The order of the low levels of BH₂⁵⁺ (line, R = 2 bohr)

Two electrons move in the continuum around fixed nuclei: B, H(1) and H(2) lie on a line in that order, with spacing R, where R = 2. In atomic units Ĥ = h₁ + h₂ + 1/r₁₂, with h = −∇²/2 − 5/r_B − 1/r_H(1) − 1/r_H(2). Energies omit the nuclear repulsion, 1/2 + 5/2 + 5/4 = 4.25. The point group is C∞v, of whose rotations about the z axis only multiples of 45° are used to sort the states. Levels are numbered 1¹Σ⁺, 2¹Σ⁺, … in each sector. How much of their order can be proved?

Bounds are rounded outwards (lower ones down, upper ones up). Gaps come from the printed numbers.

The states of h below −1.48 are counted by the eigenvalues above 1 of its Birman–Schwinger kernel. Expanding that in 1518 Sturmians, with a bound on the rest, shows that eigenvalue number 19 is at most 0.966, so there are only 18: 8×σ + 4×π + δ. Gaussian orbitals |i⟩ approximate those, and 6×σ + 3×π + δ more allow for correlation. Bounds on their residuals prove h ≥ Σ eᵢ|i⟩⟨i| − 1.48(1 − P), where P projects on all 32. These are the main ones used below, with their radius about the centre of charge, their mean inverse distance from each kind of centre (which shows where they sit) and their e:

orbital | √⟨r²⟩ | ⟨1/r_B⟩ | ⟨1/r_H(1)⟩ | ⟨1/r_H(2)⟩ | e
1σ | 0.922 | 5.00 | 0.50 | 0.25 | −13.253
2σ | 1.02 | 1.15 | 0.82 | 0.32 | −4.157
1π | 1.34 | 1.26 | 0.48 | 0.25 | −3.851
3σ | 1.76 | 1.27 | 0.38 | 0.22 | −3.723
4σ | 1.7 | 0.65 | 1.22 | 0.53 | −2.875
2π | 2.0 | 0.58 | 0.61 | 0.34 | −2.246
5σ | 2.7 | 0.44 | 0.60 | 0.71 | −2.131

Without repulsion a configuration has its bare energy, the sum of its e. A state with an electron outside P is only known to lie above −13.253 − 1.48 = −14.733, a ceiling on every bound from these orbitals. Bazley's projection restores part of the repulsion: by Cauchy–Schwarz, 1/r₁₂ is at least the operator that is (Q r₁₂ Q)⁻¹ on a set Q of configurations and 0 elsewhere, so that replacement lowers every level. Here Q holds all 1024 products, and the true Ĥ in the same space gives upper bounds (22 s). Each gap is relative to the level's distance below the one-electron ion at −13.250.

level | leading configuration (uncertified) | its bare energy | lower | upper | gap
1¹Σ⁺ | (1σ)² 98% | −13.253 − 13.253 = −26.506 | −23.727 | −23.523 | 2.0%
1³Σ⁺ | 1σ 2σ 93% | −13.253 − 4.157 = −17.410 | −16.523 | −16.513 | 0.31%
2¹Σ⁺ | 1σ 2σ 89% | −13.253 − 4.157 = −17.410 | −16.445 | −16.421 | 0.76%
1³Π | 1σ 1π 96% | −13.253 − 3.851 = −17.104 | −16.054 | −16.040 | 0.50%
2³Σ⁺ | 1σ 3σ 94% | −13.253 − 3.723 = −16.976 | −16.004 | −15.992 | 0.44%
1¹Π | 1σ 1π 93% | −13.253 − 3.851 = −17.104 | −15.969 | −15.940 | 1.1%
3¹Σ⁺ | 1σ 3σ 92% | −13.253 − 3.723 = −16.976 | −15.891 | −15.856 | 1.3%
3³Σ⁺ | 1σ 4σ 86% | −13.253 − 2.875 = −16.128 | −15.559 | −15.544 | 0.65%
4¹Σ⁺ | 1σ 4σ 79% | −13.253 − 2.875 = −16.128 | −15.517 | −15.493 | 1.1%
4³Σ⁺ | 1σ 5σ 83% | −13.253 − 2.131 = −15.384 | −14.989 | −14.955 | 2.0%
2³Π | 1σ 2π 93% | −13.253 − 2.246 = −15.499 | −14.981 | −14.955 | 1.5%
5¹Σ⁺ | 1σ 5σ 86% | −13.253 − 2.131 = −15.384 | −14.980 | −14.940 | 2.4%
2¹Π | 1σ 2π 90% | −13.253 − 2.246 = −15.499 | −14.969 | −14.939 | 1.8%

The same calculation puts every other level at −14.799 or above, so exactly 5·1 + 2·2 + 4·3 + 2·6 = 33 states lie lower, counting each level's spin and spatial degeneracy. The proved order is 1¹Σ⁺ < 1³Σ⁺ < 2¹Σ⁺ < 1³Π < 2³Σ⁺ < 1¹Π < 3¹Σ⁺ < 3³Σ⁺ < 4¹Σ⁺ < {4³Σ⁺, 2³Π, 5¹Σ⁺, 2¹Π}, with overlapping enclosures in braces. Repulsion puts 2³Σ⁺ below 1¹Π, although 1σ 3σ starts 0.128 above 1σ 1π.

Separate Temple–Lehmann bounds with correlated Gaussians narrow 1¹Σ⁺ to [−23.5320203, −23.5319773], 1³Σ⁺ to [−16.515328, −16.514469] and 1³Π to [−16.04335, −16.04201].

Where one configuration makes up at least half of both a triplet and a singlet of the same symmetry, the best of these enclosures test Hund's rule. The means are those of the pure configuration in each spin:

configuration | levels | ⟨r₁₂⟩ | ⟨1/r₁₂⟩ | singlet − triplet | lower level
1σ 2σ | 1³Σ⁺, 2¹Σ⁺ | 1.24, 1.21 | 0.981, 1.14 | [0.069469, 0.094328] | triplet
1σ 1π | 1³Π, 1¹Π | 1.07, 1.01 | 1.13, 1.31 | [0.07301, 0.10335] | triplet
1σ 3σ | 2³Σ⁺, 3¹Σ⁺ | 1.16, 1.13 | 1.03, 1.24 | [0.101, 0.148] | triplet
1σ 4σ | 3³Σ⁺, 4¹Σ⁺ | 2.20, 2.19 | 0.588, 0.645 | [0.027, 0.066] | triplet
1σ 5σ | 4³Σ⁺, 5¹Σ⁺ | 2.95, 2.95 | 0.437, 0.442 | [−0.025, 0.049] | undecided
1σ 2π | 2³Π, 2¹Π | 2.15, 2.15 | 0.566, 0.586 | [−0.014, 0.042] | undecided